Spectral gap of a quantum graph with 13 vertices and 21 wires

The wires are AB, AD, BL, CE, DF, EG, EK, FG, FH, GL, IJ, IK, IL, JM of length 1; AC, BC, DE, DH, FI, HJ, HK of length 2. The Hamiltonian is −d²/dx², with ψ continuous and outgoing slopes that add up to zero at each vertex, so λ₁ = 0. Bound the gap λ₂. How far does it fall when a wire is cut at its midpoint?

Bounds are rounded outwards (lower ones down, upper ones up). Percentages and ratios come from the printed bounds.

Cutting JM disconnects the graph, so rearrangement compares it only with an interval of the same length 28 (Nicaise): λ₂ ≥ π²/784 ≥ 0.0125.

From above, take ψ linear on each wire, with A = −7, B = −7, C = −8, D = −2, E = −3, F = 2, G = −1, H = 5, I = 4, J = 10, K = 2, L = −1, M = 12.

wire | ℓ | ∫ψ′² | ∫ψ | ∫ψ²
AB | 1 | 0 | −7 | 49
AC | 2 | 1/2 | −15 | 338/3
AD | 1 | 25 | −9/2 | 67/3
BC | 2 | 1/2 | −15 | 338/3
BL | 1 | 36 | −4 | 19
CE | 1 | 25 | −11/2 | 97/3
DE | 2 | 1/2 | −5 | 38/3
DF | 1 | 16 | 0 | 4/3
DH | 2 | 49/2 | 3 | 38/3
EG | 1 | 4 | −2 | 13/3
EK | 1 | 25 | −1/2 | 7/3
FG | 1 | 9 | 1/2 | 1
FH | 1 | 9 | 7/2 | 13
FI | 2 | 2 | 6 | 56/3
GL | 1 | 0 | −1 | 1
HJ | 2 | 25/2 | 15 | 350/3
HK | 2 | 9/2 | 7 | 26
IJ | 1 | 36 | 7 | 52
IK | 1 | 4 | 3 | 28/3
IL | 1 | 25 | 3/2 | 13/3
JM | 1 | 4 | 11 | 364/3
all | 28 | 263 | −2 | 2234/3

With its mean removed, λ₂ ≤ 263/(2234/3 − (−2)²/28) = 5523/15635 ≤ 0.3533.

On all such functions, ∫ψ′² − 0.33∫ψ² has the diagonal (2.06, 2.06, 1.45, 2.34, 2.95, 2.95, 2.67, 1.73, 2.95, 2.06, 2.06, 2.67, 0.89) and the off-diagonals −1.055 for ℓ = 1 and −0.61 for ℓ = 2. Of its pivots 2.06, 1.52, 0.710, 1.03, −0.989, 4.46, 3.70, 1.95, 2.86, 1.47, 2.02, 2.36, 0.092, one is negative, so these functions' gap exceeds 0.33. The rest of a general ψ vanishes at the vertices, adds its energy without a cross term, and costs at least π²/4. By Cauchy–Schwarz, 1/λ₂ ≤ 1/0.33 + 4/π², so λ₂ ≥ 0.2910. Dividing the wires into equal elements, the same two arguments give:

length | nodes | lower | upper | width/upper | time
1 | 20 | 0.323 | 0.335 | 3.6% | 2 ms
1/2 | 48 | 0.3247 | 0.3275 | 0.85% | 3 ms
1/4 | 104 | 0.32507 | 0.32575 | 0.21% | 10 ms
1/8 | 216 | 0.32516 | 0.32533 | 0.052% | 30 ms

On a wire of length ℓ, a solution of energy k² is fixed by its end values, which allows an exact count. The number of levels below k² is Σ⌊kℓ/π⌋ plus the number of negative Gaussian pivots of the vertex matrix with diagonal Σ cot kℓ and off-diagonals −1/sin kℓ.

Here every kℓ is below π, so only the pivots count.

k | pivots, A to M | count
0.57025 | 3.58, 2.62, 1.07, 1.43, −4.97, 6.08, 5.35, 2.86, 4.92, 2.39, 3.12, 3.92, 7.6×10⁻⁵ | 1
0.57026 | 3.58, 2.62, 1.07, 1.43, −4.97, 6.08, 5.35, 2.86, 4.92, 2.39, 3.12, 3.92, −5.0×10⁻⁵ | 2

The count alone gives 0.325185 ≤ λ₂ ≤ 0.325197, and its lower bound is 26 times the first one.

A cut only removes a constraint, so it cannot raise λ₂. The same count is repeated for each wire that lies on a loop.

cut | trial ψ at its vertices | new λ₂ ≥ | new λ₂ ≤ | change of midpoint
DH | −2, 5 | 0.27080 | 0.27081 | −17%
BL | −7, −1 | 0.21785 | 0.21786 | −33%
IJ | 4, 10 | 0.16896 | 0.16897 | −48%
AD | −7, −2 | 0.21590 | 0.21591 | −34%
CE | −8, −3 | 0.20999 | 0.21000 | −35%
EK | −3, 2 | 0.23936 | 0.23937 | −26%
HJ | 5, 10 | 0.24984 | 0.24985 | −23%
IL | 4, −1 | 0.23119 | 0.23120 | −29%
DF | −2, 2 | 0.28395 | 0.28396 | −13%
FG | 2, −1 | 0.29501 | 0.29502 | −9.3%
FH | 2, 5 | 0.28528 | 0.28529 | −12%
HK | 5, 2 | 0.30966 | 0.30967 | −4.8%
EG | −3, −1 | 0.30998 | 0.30999 | −4.7%
FI | 2, 4 | 0.31429 | 0.31430 | −3.4%
IK | 4, 2 | 0.30210 | 0.30211 | −7.1%
AC | −7, −8 | 0.32178 | 0.32179 | −1.0%
BC | −7, −8 | 0.32103 | 0.32104 | −1.3%
DE | −2, −3 | 0.32300 | 0.32301 | −0.67%
AB | −7, −7 | 0.32505 | 0.32506 | −0.04%
GL | −1, −1 | 0.32421 | 0.32422 | −0.30%

Among these, the largest fall is 48%, for IJ.